A few dressed operators in place of all of T1 and T2: one C=O bond and one lone pair of the cation [OH+]=CCl

The cation CH₂ClO⁺ (SMILES [OH+]=CCl). Bond lengths in Å: O–C 1.25. We keep 6 electrons in 5 atom-centred combinations of RHF/6-31G orbitals, and freeze the other 26. They are 1 = sp(O→C), 2 = sp(C→O), 3 = p(O), 4 = p(C), 5 = p(Cl).

H = Σ h_pq E_pq + ½ Σ (pq|rs)(E_pq E_rs − δ_qr E_ps), where E_pq = a_p†a_q + b_p†b_q, and a and b annihilate up and down electrons. Our bounds are for this finite model, defined by these rounded integrals, with h_pq = h_qp, (pq|rs) = (qp|rs) = (rs|pq) and all others zero. All energies are in millihartree.
h11 = −3809, h22 = −2962, h33 = −3262, h44 = −2659, h55 = −2148, h12 = −703, h34 = −125, h45 = −76
(11|11) = 1106, (11|22) = 590, (11|33) = 818, (11|44) = 429, (11|55) = 214, (22|22) = 798, (22|33) = 455, (22|44) = 630, (22|55) = 271, (33|33) = 824, (33|44) = 361, (33|55) = 195, (44|44) = 649, (44|55) = 285, (55|55) = 550
(12|12) = 18, (13|13) = 85, (14|14) = 2, (23|23) = 6, (24|24) = 71, (25|25) = 1, (34|34) = 4, (45|45) = 3
(11|12) = 15, (11|34) = −7, (11|35) = 5, (11|45) = −7, (22|12) = 43, (22|34) = 4, (22|45) = −12, (33|12) = −3, (33|34) = −13, (33|35) = 4, (33|45) = −5, (44|12) = 15, (44|34) = −4, (44|45) = −8, (55|12) = −1, (55|34) = −2, (55|35) = 3, (55|45) = −1
(12|34) = 6, (12|35) = −1, (12|45) = −1, (13|14) = 3, (13|15) = 1, (13|23) = 6, (13|24) = 21, (13|25) = −2, (14|23) = 3, (14|24) = 4, (23|24) = 11, (23|25) = −1, (24|25) = −5

Can we bound the energy E of the lowest singlet to within 0.1 with a few well-chosen sums of cubic operators? The variational 2-RDM (two-electron reduced density matrix) lower bound, or bootstrap, is a semidefinite program. Its unknowns are the one- and two-body moments (expectation values), and it minimizes ⟨H⟩ under conditions that the true state meets. The moments that it finds, the minimizer, need not be those of any state. They can be taken real, and averaged over spin rotations and the changes of orbitals' signs that leave H unchanged. We start with the sum rules ⟨N⟩ = 6, ⟨E_pq N⟩ = 6⟨E_pq⟩ and ⟨S²⟩ = 0, and with ⟨O†O⟩ ≥ 0 for every O that removes two electrons (the P condition), adds two (Q) or moves one (G). The three-index conditions T1 and T2 are large, so we impose them only on a few chosen operators, such as eigenvectors of their matrices at the current minimizer. Each can give a separate inequality, or a row of a small matrix, which covers their combinations too. At each step we try further conditions, shortlist them by their results, and from that list keep the cheapest that meets the target, or else the cheapest that gains at least half as much as the best.

For orbital 1, say, α1 = a1†a1, β1 = b1†b1, α1′ = 1 − α1, n1 = E11, m1 = 2 − n1, q1 = n1 − 1, S1 is its spin, and s1 projects on single occupation. A configuration lists the number of electrons in each orbital. The upper bound comes from a trial state, here the lowest singlet eigenvector, at −12909.362. Its main configurations, with their weights rounded down, are 11202 23.3%, 11112 18.2%, 20112 16.2%, 20202 12.2%, 11211 7.5%, 02202 6.5%. Numbers are computed in floating point unless they are called proved. Proved bounds are rounded outwards. Unproved energies and gains can be off by 1 in their last digit, as we round them so that they add up. Working uses the printed numbers, an expectation value given without working uses the unrounded moments, and a 0 may be a small number rounded.

Step 1. P, Q and G give −12910.350, which leaves a gap of 0.988. We show a few of the moments, rounded, in units of 10⁻⁵. We mostly pick ones that differ a lot from the trial state's, or that a test below depends on.
moment | meaning | trial state | minimizer
s2 | sp(C→O) singly occupied | 52032 | 52239
S1·S4 | spin correlation of sp(O→C) and p(C) | −1235 | −1557
S2·S3 | spin correlation of sp(C→O) and p(O) | −1160 | −1452
S2·S4 | spin correlation of sp(C→O) and p(C) | 1151 | 1436
E21m1 | an electron from sp(O→C) to sp(C→O), times holes in sp(O→C) | 34771 | 34634
E41E23 | electrons from sp(O→C) to p(C) and from p(O) to sp(C→O) | −32752 | −33157
E41E32 | electrons from sp(O→C) to p(C) and from sp(C→O) to p(O) | 1197 | 915
Against the trial state, the minimizer changes the terms of H that move no electrons by −2.54. Among the others, it saves most on moving two electrons from sp(O→C) and sp(C→O) to p(O) and p(C) (−0.11), then two electrons from sp(O→C) and p(O) to sp(C→O) and p(C) (−0.05), then a pair from sp(O→C) to sp(C→O) (−0.05).

Erdahl's T1 condition is ⟨O†O + OO†⟩ ≥ 0 for any sum O of products of three annihilators. The three-body terms cancel. T2 is like T1, but for products of a creator followed by two annihilators.
We count one eigenvector for each spin multiplet, and mark the quartets with a star. T1's lowest eigenvalues are −108, −65, −50, −46, −42, −24. T2's lowest eigenvalues are −182, −161, −151, −133, −129, −117*. The lowest eigenvector of T2 begins 0.35 a3†b3a3 + 0.34 b4†b4b3 + 0.31 a4†a4b3 + 0.31 a4†b3a3 + 0.29 a1†b3a2. These terms carry 51% of its weight, and on their own give ⟨O†O + OO†⟩ = 15501, so the small terms are what makes it negative.

To find the numbered tests, we scan thousands of simple three-index inequalities at the minimizer, and pick a few that it breaks, favouring short ones with a large estimated gain.

(1) This tests the amplitude for moving two electrons from sp(O→C) and sp(C→O) to p(O) with the T1 operators u = a1a2b2, v = a1b1a2 and w = a2a3b3, writing (u,v) for ⟨u†v + vu†⟩.
(u,u) = ⟨α1α2β2 + α1′α2′β2′⟩ = ⟨1 − α1 − α2 − β2 + α1α2 + α1β2 + α2β2⟩ = −5, which is already impossible
(v,v) = ⟨α1β1α2 + α1′β1′α2′⟩ = ⟨1 − α1 − β1 − α2 + α1β1 + α1α2 + β1α2⟩ = 9
(w,w) = ⟨α2α3β3 + α2′α3′β3′⟩ = ⟨1 − α2 − α3 − β3 + α2α3 + α2β3 + α3β3⟩ = 25236
(u,v) = ⟨b2†b1 − b2†b1α1 − b2†b1α2⟩ = −10
(u,w) = ⟨−a3†b3†b2a1⟩ = −539
(v,w) = ⟨a3†b3†b1a1⟩ = −462
For O = 20u + 13v + w, (O,O) = 400(−5) + 169(9) + 25236 + 520(−10) + 40(−539) + 26(−462) = −14015, which is impossible. The trial state gives 7609. Mixing in 14015/21624 ≈ 65% of the trial state would repair it, so alone it can close at most that much of the gap.

T2′ extends T2 by letting each of its two squares add its own single annihilators, on any of the same orbitals, to O. Three sets in braces give the orbitals for each of O's three factors. Eigenvectors halfway to the trial state are taken at the mean of its moments and the minimizer's.
A condition's cost is its number of Lagrange multipliers: one for an equation or inequality, and r(r + 1)/2 for each spin block with r rows, which makes 1000 for P, Q and G. Its gain is the rise in the bound when we add it and solve again.
To search for good orbitals for a type of condition, we estimate the gains of many choices, solve with up to three of the most promising, and list the best. Other candidates may just take the orbitals of a numbered test. In all we solve with 12 conditions, and list 11.
condition | cost | gain
lowest T1 eigenvector | 1 | 0.097
lowest T2 eigenvector | 1 | 0.117
(1) alone | 1 | 0.026
4 lowest T1 eigenvectors as separate inequalities | 4 | 0.169
4 lowest T2 eigenvectors as separate inequalities | 4 | 0.147
4 lowest T1 eigenvectors as one matrix | 10 | 0.174
4 lowest T1 eigenvectors halfway to the trial state as one matrix | 10 | 0.190
4 lowest T2 eigenvectors as one matrix | 10 | 0.153
4 lowest T2 eigenvectors halfway to the trial state as one matrix | 10 | 0.205
T2 on {3,4,5}†{2}{1,2} | 51 | 0.021
T2′ on the commutators [H, a_p] | 120 | 0.000
We keep the lowest T2 eigenvector, and the gap falls to 0.871.

Step 2.
moment | meaning | trial state | minimizer
s2 | sp(C→O) singly occupied | 52032 | 52254
S1·S4 | spin correlation of sp(O→C) and p(C) | −1235 | −1564
S2·S4 | spin correlation of sp(C→O) and p(C) | 1151 | 1445
E21m1 | an electron from sp(O→C) to sp(C→O), times holes in sp(O→C) | 34771 | 34656
E41E32 | electrons from sp(O→C) to p(C) and from sp(C→O) to p(O) | 1197 | 925

T1's lowest eigenvalues are −92, −77, −61, −55, −32, −30. T2's lowest eigenvalues are −170, −159, −141, −135, −122, −108. The lowest eigenvector of T2 begins 0.31 a1†a4b1 − 0.29 a1†a3b2 + 0.27 a1†a4b2 + 0.23 b2†b4b1 + 0.20 a4†b4a4 − 0.20 a1†b4a1. These terms carry 39% of its weight, and on their own give ⟨O†O + OO†⟩ = 4711.

(2) This tests the amplitude for moving an electron from sp(O→C) to sp(C→O) with the T1 operators u = a1a2b2 and v = a1b1a2.
(u,u) = ⟨α1α2β2 + α1′α2′β2′⟩ = ⟨1 − α1 − α2 − β2 + α1α2 + α1β2 + α2β2⟩ = −3, which is already impossible
(v,v) = ⟨α1β1α2 + α1′β1′α2′⟩ = ⟨1 − α1 − β1 − α2 + α1β1 + α1α2 + β1α2⟩ = 15
(u,v) = ⟨b2†b1 − b2†b1α1 − b2†b1α2⟩ = −14
For O = 2u + v, (O,O) = 4(−3) + 15 + 4(−14) = −53, which is impossible. The trial state gives 157.

We solve with 12 conditions, and list 10.
condition | cost | gain
(2) with any coefficients | 3 | 0.005
4 lowest T1 eigenvectors as separate inequalities | 4 | 0.107
4 lowest T2 eigenvectors as separate inequalities | 4 | 0.166
8 lowest T1 eigenvectors as separate inequalities | 8 | 0.107
8 lowest T2 eigenvectors as separate inequalities | 8 | 0.182
4 lowest T1 eigenvectors as one matrix | 10 | 0.119
4 lowest T1 eigenvectors halfway to the trial state as one matrix | 10 | 0.150
4 lowest T2 eigenvectors as one matrix | 10 | 0.169
4 lowest T2 eigenvectors in one matrix with those kept | 15 | 0.194
T1 on {1,2}{1,2}{3,4} | 39 | 0.019
We keep the 4 lowest T2 eigenvectors as separate inequalities, and the gap falls to 0.705.

Step 3. The unit is now 10⁻⁴.
moment | meaning | trial state | minimizer
S1·S2 | spin correlation of sp(O→C) and sp(C→O) | −3894 | −3908
S1·S4 | spin correlation of sp(O→C) and p(C) | −124 | −140
S2·S4 | spin correlation of sp(C→O) and p(C) | 115 | 130
E45 | an electron from p(Cl) to p(C) | 5007 | 5017
E13E41 | electrons from p(O) to sp(O→C) and from sp(O→C) to p(C) | −4612 | −4587

T1's lowest eigenvalues are −5.4, −4.5, −3.4, −2.7, −1.6, −1.5. T2's lowest eigenvalues are −8.1, −6.7, −6.2, −5.2, −5.1*, −5.1. The lowest eigenvector of T2 begins 0.29 a1†b1a1 − 0.27 a3†b3a1 + 0.27 a3†b4a1 − 0.27 a1†b5a3 − 0.26 b1†b5b3. These terms carry 37% of its weight, and on their own give ⟨O†O + OO†⟩ = 1316.

(3) This tests the amplitude for moving two electrons from sp(O→C) and sp(C→O) to p(O) with the T2 operators u = b4†a1a2, v = b3†a1a2 and w = b2†a2a3.
(u,u) = ⟨α1α2β4′ + α1′α2′β4⟩ = ⟨β4 + α1α2 − α1β4 − α2β4⟩ = 3214 + 5 − 2188 − 1031 = 0
(v,v) = ⟨α1α2β3′ + α1′α2′β3⟩ = ⟨β3 + α1α2 − α1β3 − α2β3⟩ = 7739 + 5 − 4612 − 3131 = 1
(w,w) = ⟨α2β2′α3 + α2′β2α3′⟩ = ⟨β2 − α2β2 + α2α3 − β2α3⟩ = 3795 − 1182 + 3046 − 3131 = 2528
(u,v) = ⟨b4†b3 − b4†b3α1 − b4†b3α2⟩ = 3697 − 2402 − 1296 = −1
(u,w) = ⟨a3†b4†b2a1⟩ = 44
(v,w) = ⟨a3†b3†b2a1⟩ = 57
For O = 20u + 17v − w, (O,O) = 400(0) + 289(1) + 2528 + 680(−1) − 40(44) − 34(57) = −1561, which is impossible. The trial state gives 717.

Braces limit O to some orbitals.
We solve with 12 conditions, and list 10.
condition | cost | gain
lowest T1 eigenvector | 1 | 0.012
4 lowest T1 eigenvectors as separate inequalities | 4 | 0.085
4 lowest T2 eigenvectors as separate inequalities | 4 | 0.136
(3) with any coefficients | 6 | 0.031
4 lowest T2 eigenvectors halfway to the trial state as one matrix | 7 | 0.126
8 lowest T1 eigenvectors as separate inequalities | 8 | 0.102
4 lowest T1 eigenvectors as one matrix | 10 | 0.088
4 lowest T2 eigenvectors as one matrix | 10 | 0.140
T1 on {1,2,3} | 37 | 0.020
4 lowest T2 eigenvectors in one matrix with those kept | 45 | 0.196
We keep the 4 lowest T2 eigenvectors as separate inequalities, and the gap falls to 0.569.

Step 4. The unit is now 10⁻⁵.
moment | meaning | trial state | minimizer
q2q3 | excess electrons in sp(C→O) times excess electrons in p(O) | −7323 | −7113
S1·S2 | spin correlation of sp(O→C) and sp(C→O) | −38937 | −39051
S1·S4 | spin correlation of sp(O→C) and p(C) | −1235 | −1326
S2·S4 | spin correlation of sp(C→O) and p(C) | 1151 | 1268
E45 | an electron from p(Cl) to p(C) | 50070 | 50144
Against the trial state, the minimizer changes the terms of H that move no electrons by −1.32. Among the others, it saves most on moving an electron from p(Cl) to p(C) (−0.14), then two electrons from sp(O→C) and sp(C→O) to p(O) and p(C) (−0.04).

T1's lowest eigenvalues are −50, −40, −35, −21, −19, −14. T2's lowest eigenvalues are −73, −64, −62, −55, −48, −47. The lowest eigenvector of T2 begins 0.32 a2†b5a4 + 0.30 a4†b4a2 + 0.30 b2†b5b4 + 0.29 a1†b5a3 − 0.28 a2†b2a2. These terms carry 44% of its weight, and on their own give ⟨O†O + OO†⟩ = 7414.

(4) This tests the amplitude for moving a pair from sp(O→C) to sp(C→O) with the T2 operators u = b3†a1a2, v = b1†a2a4 and w = b2†a1a4.
(u,u) = ⟨α1α2β3′ + α1′α2′β3⟩ = ⟨β3 + α1α2 − α1β3 − α2β3⟩ = 2
(v,v) = ⟨β1′α2α4 + β1α2′α4′⟩ = ⟨β1 − β1α2 − β1α4 + α2α4⟩ = 25272
(w,w) = ⟨α1β2′α4 + α1′β2α4′⟩ = ⟨β2 − α1β2 + α1α4 − β2α4⟩ = 22549
(u,v) = ⟨a4†b3†b1a1⟩ = 0
(u,w) = ⟨−a4†b3†b2a2⟩ = 336
(v,w) = ⟨−a2†b2†b1a1⟩ = −19815
For O = 20u − v − w, (O,O) = 400(2) + 25272 + 22549 − 40(0) − 40(336) + 2(−19815) = −4449, which is impossible. The trial state gives 4734.

We solve with 12 conditions, and list 10.
condition | cost | gain
lowest T1 eigenvector | 1 | 0.026
4 lowest T1 eigenvectors as separate inequalities | 4 | 0.064
4 lowest T2 eigenvectors as separate inequalities | 4 | 0.073
(4) with any coefficients | 6 | 0.012
7 lowest T1 eigenvectors as separate inequalities | 7 | 0.071
8 lowest T2 eigenvectors as separate inequalities | 8 | 0.090
4 lowest T1 eigenvectors as one matrix | 10 | 0.073
4 lowest T2 eigenvectors as one matrix | 10 | 0.080
T2 on {1,2}†{3}{1,2} | 46 | 0.009
4 lowest T2 eigenvectors in one matrix with those kept | 91 | 0.144
We keep the 4 lowest T2 eigenvectors as separate inequalities, and the gap falls to 0.496.

Step 5. The unit is now 10⁻⁴.
moment | meaning | trial state | minimizer
q3 | excess electrons in p(O) | 5463 | 5489
q4 | excess electrons in p(C) | −3566 | −3587
S3·S4 | spin correlation of p(O) and p(C) | −2797 | −2782
E45 | an electron from p(Cl) to p(C) | 5007 | 5015
E41E32 | electrons from sp(O→C) to p(C) and from sp(C→O) to p(O) | 120 | 105

T1's lowest eigenvalues are −2.8, −2.5, −1.9, −1.5, −1.3, −1.2. T2's lowest eigenvalues are −4.6, −4.3, −4.2, −3.8, −3.3, −3.1. The lowest eigenvector of T2 begins 0.33 b4†b3b2 − 0.31 a4†b4a2 + 0.31 a4†b3a2 − 0.28 a3†b4a1 + 0.23 a4†a4b2. These terms carry 43% of its weight, and on their own give ⟨O†O + OO†⟩ = 996.

condition | cost | gain
4 lowest T1 eigenvectors as separate inequalities | 4 | 0.035
4 lowest T2 eigenvectors as separate inequalities | 4 | 0.048
7 lowest T1 eigenvectors as separate inequalities | 7 | 0.037
4 lowest T1 eigenvectors as one matrix | 10 | 0.035
4 lowest T1 eigenvectors halfway to the trial state as one matrix | 10 | 0.035
4 lowest T2 eigenvectors as one matrix | 10 | 0.050
T1 on {1}{1,2}{3,4} | 24 | 0.008
8 lowest T2 eigenvectors as one matrix | 29 | 0.067
4 lowest T2 eigenvectors in one matrix with those kept | 153 | 0.121
We keep the 8 lowest T2 eigenvectors as one matrix, and the gap falls to 0.429.

Step 6. The unit is now 10⁻⁵.
moment | meaning | trial state | minimizer
q3 | excess electrons in p(O) | 54632 | 53532
q4 | excess electrons in p(C) | −35663 | −34559
q1q4 | excess electrons in sp(O→C) times excess electrons in p(C) | −2936 | −2661
S3·S4 | spin correlation of p(O) and p(C) | −27973 | −28565
E43 | an electron from p(O) to p(C) | 74131 | 74619

T1's lowest eigenvalues are −18, −13, −12, −10, −7.9, −7.4. T2's lowest eigenvalues are −33, −32, −31, −28, −25, −24.

(5) This tests the amplitude for moving two electrons from sp(O→C) and sp(C→O) to p(O) and p(C) with the T2 operators u = b4†a1a2, v = b4†a3a4 and w = b5†a3a5.
(u,u) = ⟨α1α2β4′ + α1′α2′β4⟩ = ⟨β4 + α1α2 − α1β4 − α2β4⟩ = 32721 + 47 − 22292 − 10465 = 11
(v,v) = ⟨α3α4β4′ + α3′α4′β4⟩ = ⟨β4 + α3α4 − α3β4 − α4β4⟩ = 32721 + 9531 − 28575 − 6760 = 6917
(w,w) = ⟨α3α5β5′ + α3′α5′β5⟩ = ⟨α5′ − α3α5′ + α3β5′ − α5′β5′⟩ = 9498 − 9497 + 7127 − 279 = 6849
(u,v) = ⟨a3†a4†a2a1⟩ = −40
(u,w) = 0
(v,w) = ⟨−a4†b5†b4a5⟩ = −6847
For O = 2u + v + w, (O,O) = 4(11) + 6917 + 6849 + 4(−40) + 4(0) + 2(−6847) = −44, which is impossible. The trial state gives 28.6. So alone it can close at most 44/72.6 ≈ 61% of the gap.

condition | cost | gain
lowest T1 eigenvector | 1 | 0.014
lowest T2 eigenvector | 1 | 0.037
(5) alone | 1 | 0.011
4 lowest T1 eigenvectors as separate inequalities | 4 | 0.022
4 lowest T2 eigenvectors as separate inequalities | 4 | 0.048
4 lowest T1 eigenvectors as one matrix | 10 | 0.025
4 lowest T2 eigenvectors as one matrix | 10 | 0.048
8 lowest T1 eigenvectors as one matrix | 36 | 0.048
4 lowest T2 eigenvectors in one matrix with those kept | 301 | 0.140
We keep the 4 lowest T2 eigenvectors in one matrix with those kept, and the gap falls to 0.289.

We stop here, at our limit of six steps.

These six additions cost 343, and fall short of the target. Leaving out each addition in turn would lose 0.000, 0.000, 0.000, 0.000, 0.000 and 0.140. For comparison, P, Q and G would leave 0.401 with all of T1 at a cost of 875, or 0.018 with all of T2′ at a cost of 10455.

For the conditions that we kept, the Lagrange multipliers write H as a constant plus terms with nonnegative expectation values (a sum-of-squares certificate, too long to print). Rounding them and the trial state, checking in exact arithmetic and rounding the result outwards proves −12909.651 ≤ E ≤ −12909.362.
Evaluating the certificate in the trial state shows where the remaining gap is, rounded so as to add up: 0.007 in P, 0.042 in Q, 0.154 in G and 0.086 in step 6's addition. The other conditions have under 0.001 each.